Lowest level of a polyomino of 13 squares with free, repulsive and attractive walls

A B · · ·
· C D E F
· G H I J
K L M · ·

In the union of these 13 unit squares, a particle has the energy ∫|∇ψ|² + ∮αψ², so that ∂ψ/∂n + αψ = 0 on the boundary. Here α = −1 along the top of AB; α = 2 along the top of DEF, the bottom of IJ and the right of FJ; and α = 0 (free, or Neumann) on every other wall. Bound the lowest eigenvalue λ, in the continuum, and decide its sign. Also bound s = ∫ψ² over the wall with α = −1, for the normalized ground state.

Bounds are rounded outwards (lower ones down, upper ones up). Gaps and the bounds on s come from the printed numbers.

A constant ψ gives λ ≤ (2×7 − 1×2)/13 = 12/13. Along a straight run of squares, the energy per unit probability is at least the lowest level of an interval with the same length and end coefficients.

direction | runs | length | α at the ends | level ≥
along x | AB | 2 | 0, 0 | 0
along x | CDEF, GHIJ | 4 | 0, 2 | 0.122
along x | KLM | 3 | 0, 0 | 0
along y | A | 1 | −1, 0 | −1.440
along y | BCGL | 4 | −1, 0 | −1.002
along y | DHM | 3 | 0, 2 | 0.202
along y | EI, FJ | 2 | 2, 2 | 1.159
along y | K | 1 | 0, 0 | 0

No square's two runs are cheaper than A's, so slicing gives λ ≥ −1.44.

From above, try a piecewise bilinear ψ with these corner values:

18 17 16  ·  ·  ·
10  7  3  0  0  0
 ·  1  1  0  0  0
 0  0  0  0  0  0
 0  0  0  0  ·  ·

Summed over A to M, ∫|∇ψ|² = (514 + 840 + 136 + 34 + 0 + 0 + 6 + 4 + 0 + 0 + 0 + 0 + 0)/6 = 767/3 and ∫ψ² = (6340 + 4578 + 388 + 52 + 0 + 0 + 12 + 4 + 0 + 0 + 0 + 0 + 0)/36 = 5687/18. The integral of ψ² is 1736/3 where α = −1 and 3 where α = 2. So λ ≤ −5706/5687 ≤ −1.003.

Hersch's method gives each shared edge its own number p, and adds p∫ψ² over that edge to the energy on one side and −p∫ψ² on the other, which changes nothing in total. Each square then separates into intervals with these Robin coefficients at their ends (α at walls), and λ is at least the lowest square's level. The table gives each interval's two coefficients and its ground state, with rounded constants and coordinates measured within the square, and adds up the exact levels, each rounded down.

square | x ends: ground state | y ends: ground state | level ≥
A | (0, 0.28): cos(0.506x) | (0, −1): cosh(1.20y) | 0.255 − 1.440 = −1.185
B | (−0.28, 0): cosh(0.555(1−x)) | (1.5, −1): sinh(0.929y + 0.72) | −0.309 − 0.864 = −1.173
C | (0, 1.88): cos(1.06x) | (1.25, −1.5): cosh(1.51y + 1.2) | 1.119 − 2.293 = −1.174
D | (−1.88, 1.53): cosh(1.89(1−x) + 1.1) | (1.17, 2): cos(1.55y − 0.65) | −3.569 + 2.417 = −1.152
E | (−1.53, 1.54): sinh(1.53(1−x) + 2.8) | (0, 2): cos(1.08y) | −2.340 + 1.159 = −1.181
F | (−1.54, 2): sinh(1.52(1−x) + 1.0) | (0, 2): cos(1.08y) | −2.311 + 1.159 = −1.152
G | (0, 0.43): cos(0.612x) | (1.29, −1.25): sinh(1.25y + 2.0) | 0.374 − 1.554 = −1.180
H | (−0.43, 1.53): sin(0.567(1−x) + 0.35) | (0.73, −1.17): cosh(1.22y + 0.69) | 0.321 − 1.495 = −1.174
I | (−1.53, 1.54): sinh(1.53(1−x) + 2.8) | (2, 0): cos(1.08(1−y)) | −2.340 + 1.159 = −1.181
J | (−1.54, 2): sinh(1.52(1−x) + 1.0) | (2, 0): cos(1.08(1−y)) | −2.311 + 1.159 = −1.152
K | (0, −0.86): cosh(1.08x) | (0, 0): 1 | −1.173
L | (0.86, 0.21): cos(0.952x − 0.73) | (0, −1.29): cosh(1.44y) | 0.906 − 2.082 = −1.176
M | (−0.21, 0): cosh(0.475(1−x)) | (0, −0.73): cosh(0.973y) | −0.226 − 0.948 = −1.174

Hence λ ≥ −1.185, set by A. Subdividing tightens this. Each row below uses the optimal p on its grid for the lower bound, and Rayleigh–Ritz with piecewise biquadratic functions for the upper one. The best trial state's kinetic energy is 0.940. Graded parts grow as 1:3:5:… from both ends.

parts per side | numbers p | functions | lower | upper | gap/kinetic energy | time
1 | 16 | 73 | −1.179 | −1.137 | 4.5% | 9 ms
2 equal | 84 | 249 | −1.166 | −1.146 | 2.1% | 30 ms
4 graded | 376 | 913 | −1.1551 | −1.1496 | 0.59% | 50 ms
8 graded | 1584 | 3489 | −1.1518 | −1.1502 | 0.17% | 0.2 s
16 graded | 6496 | 13633 | −1.15075 | −1.15037 | 0.040% | 0.8 s

The attraction pulls λ below zero, which the bilinear trial state is the first to prove.

If α = −1 is changed to β, the old ground state shows that the new level is at most −1.15037 + (β + 1)s.

β | lower | upper | hence
−1.5 | −2.4053 | −2.4047 | s ≤ 2.51
−1.1 | −1.3687 | −1.3680 | s ≤ 2.19
−0.9 | −0.94874 | −0.94806 | s ≥ 2.01
−0.5 | −0.28311 | −0.28238 | s ≥ 1.73

The best biquadratic trial state has s = 2.10.